Overlapping pair projectors on a graph of six sites and seven bonds

Each site has d states, and Pᵢⱼ projects two sites on the pair state (i,j) = Σₖ|kk⟩/√d. Enclose the lowest eigenvalue E₀ of
  (a) H = −P₁₂ − P₂₃ − P₃₄ − P₃₅ − P₃₆ − P₄₆ − P₅₆, with d = 3
  (b) H = −P₁₂ − 2P₂₃ − 2P₃₄ − 2P₃₅ − 4P₃₆ − 4P₄₆ − 4P₅₆, with d = 3
  (c) H = −2P₁₂ − P₂₃ − 2P₃₄ − 2P₃₅ − 4P₃₆ − 2P₄₆ − 2P₅₆, with d = 4

Bounds, including intermediate ones, are rounded outwards (lower ones down, upper ones up). Percentages come from the rounded numbers as printed.

(a) Giving each term its own lowest eigenvalue, E₀ ≥ −7. Two projectors that share a site obey PP′P = P/d², so their ranges overlap by 1/d. Divide each bond's coupling into weights w for its two ends. Around one site, Σ wP is then at most the top eigenvalue of the Gram matrix with diagonal w and other entries √(ww′)/d. That matrix is diagonal plus rank one, so a number λ, no less than any w, is at least that eigenvalue if Σ w/(dλ − (d − 1)w) ≤ 1. Split −H into the left sides of
  P₁₂ + (1/2)P₂₃ ≤ 1.1, as 1/1.3 + 0.5/2.3 ≤ 0.9867
  (1/2)P₂₃ + P₃₄ + P₃₅ + (1/2)P₃₆ ≤ 1.58, as 0.5/3.74 + 1/2.74 + 1/2.74 + 0.5/3.74 ≤ 0.9974
  (1/2)P₃₆ + P₄₆ + P₅₆ ≤ 1.46, as 0.5/3.38 + 1/2.38 + 1/2.38 ≤ 0.9883
So E₀ ≥ −4.14.

For an upper bound, take 2a + 2b + c with a = (1,2)(3,4)(5,6), b = (1,2)(3,5)(4,6), c = (1,2)(3,6)(4,5). Two such products, drawn together, form loops, and overlap by d^(loops − pairs). Pᵢⱼ multiplies that by 1 if i and j are an odd number of steps apart on a loop, by 1/d if an even number, and by 1/d² if on different loops. So
  ⟨a|H|a⟩ = −(3 + 4/9) = −31/9
  ⟨a|b⟩ = 1/3, ⟨a|H|b⟩ = −(1/3)(5 + 1/3 + 1/9) = −49/27
  ⟨a|c⟩ = 1/3, ⟨a|H|c⟩ = −(1/3)(4 + 2/3 + 1/9) = −43/27
  ⟨b|H|b⟩ = −(3 + 4/9) = −31/9
  ⟨b|c⟩ = 1/3, ⟨b|H|c⟩ = −(1/3)(4 + 2/3 + 1/9) = −43/27
  ⟨c|H|c⟩ = −(2 + 5/9) = −23/9
and ⟨H⟩ = [4·(−31/9) + 8·(−49/27) + 4·(−43/27) + 4·(−31/9) + 4·(−43/27) − 23/9]/[4 + 8·(1/3) + 4·(1/3) + 4 + 4·(1/3) + 1] = −1549/387 ≤ −4.0025.

Hence −4.14 ≤ E₀ ≤ −4.0025, a gap of 4.3% of the trial energy's depth below the spectrum's mean (at −7/9). Numerically (uncertified) E₀ ≈ −4.0735, so the upper bound has 52% of the slack.

(b) Term by term, E₀ ≥ −19. Split −H into the left sides of
  P₁₂ + (1/2)P₂₃ ≤ 1.1, as 1/1.3 + 0.5/2.3 ≤ 0.9867
  (3/2)P₂₃ + 2P₃₄ + 2P₃₅ + (3/2)P₃₆ ≤ 3.54, as 1.5/7.62 + 2/6.62 + 2/6.62 + 1.5/7.62 ≤ 0.9980
  (5/2)P₃₆ + 4P₄₆ + 4P₅₆ ≤ 5.98, as 2.5/12.94 + 4/9.94 + 4/9.94 ≤ 0.9981
So E₀ ≥ −10.62.

For an upper bound, take 2a + 2b + c with a = (1,2)(3,4)(5,6), b = (1,2)(3,5)(4,6), c = (1,2)(3,6)(4,5). So
  ⟨a|H|a⟩ = −(7 + 12/9) = −25/3
  ⟨a|b⟩ = 1/3, ⟨a|H|b⟩ = −(1/3)(13 + 4/3 + 2/9) = −131/27
  ⟨a|c⟩ = 1/3, ⟨a|H|c⟩ = −(1/3)(11 + 6/3 + 2/9) = −119/27
  ⟨b|H|b⟩ = −(7 + 12/9) = −25/3
  ⟨b|c⟩ = 1/3, ⟨b|H|c⟩ = −(1/3)(11 + 6/3 + 2/9) = −119/27
  ⟨c|H|c⟩ = −(5 + 14/9) = −59/9
and ⟨H⟩ = [4·(−25/3) + 8·(−131/27) + 4·(−119/27) + 4·(−25/3) + 4·(−119/27) − 59/9]/[4 + 8·(1/3) + 4·(1/3) + 4 + 4·(1/3) + 1] = −3977/387 ≤ −10.2764.

Hence −10.62 ≤ E₀ ≤ −10.2764, a gap of 4.2% of the trial energy's depth below the spectrum's mean (at −19/9). Numerically E₀ ≈ −10.4370, so the lower bound has 53% of the slack.

(c) Term by term, E₀ ≥ −15. Split −H into the left sides of
  2P₁₂ + P₂₃ ≤ 2.12, as 2/2.48 + 1/5.48 ≤ 0.9890
  2P₃₄ + 2P₃₅ + 2P₃₆ ≤ 3, as 2/6 + 2/6 + 2/6 = 1
  2P₃₆ + 2P₄₆ + 2P₅₆ ≤ 3, as 2/6 + 2/6 + 2/6 = 1
So E₀ ≥ −8.12.

For an upper bound, take a + b + c with a = (1,2)(3,4)(5,6), b = (1,2)(3,5)(4,6), c = (1,2)(3,6)(4,5). So
  ⟨a|H|a⟩ = −(6 + 9/16) = −105/16
  ⟨a|b⟩ = 1/4, ⟨a|H|b⟩ = −(1/4)(10 + 4/4 + 1/16) = −177/64
  ⟨a|c⟩ = 1/4, ⟨a|H|c⟩ = −(1/4)(10 + 4/4 + 1/16) = −177/64
  ⟨b|H|b⟩ = −(6 + 9/16) = −105/16
  ⟨b|c⟩ = 1/4, ⟨b|H|c⟩ = −(1/4)(10 + 4/4 + 1/16) = −177/64
  ⟨c|H|c⟩ = −(6 + 9/16) = −105/16
and ⟨H⟩ = [−105/16 + 2·(−177/64) + 2·(−177/64) − 105/16 + 2·(−177/64) − 105/16]/[1 + 2·(1/4) + 2·(1/4) + 1 + 2·(1/4) + 1] = −129/16 = −8.0625.

Hence −8.12 ≤ E₀ ≤ −8.0625, a gap of 0.81% of the trial energy's depth below the spectrum's mean (at −15/16). Numerically E₀ ≈ −8.0759, so the lower bound has 77% of the slack.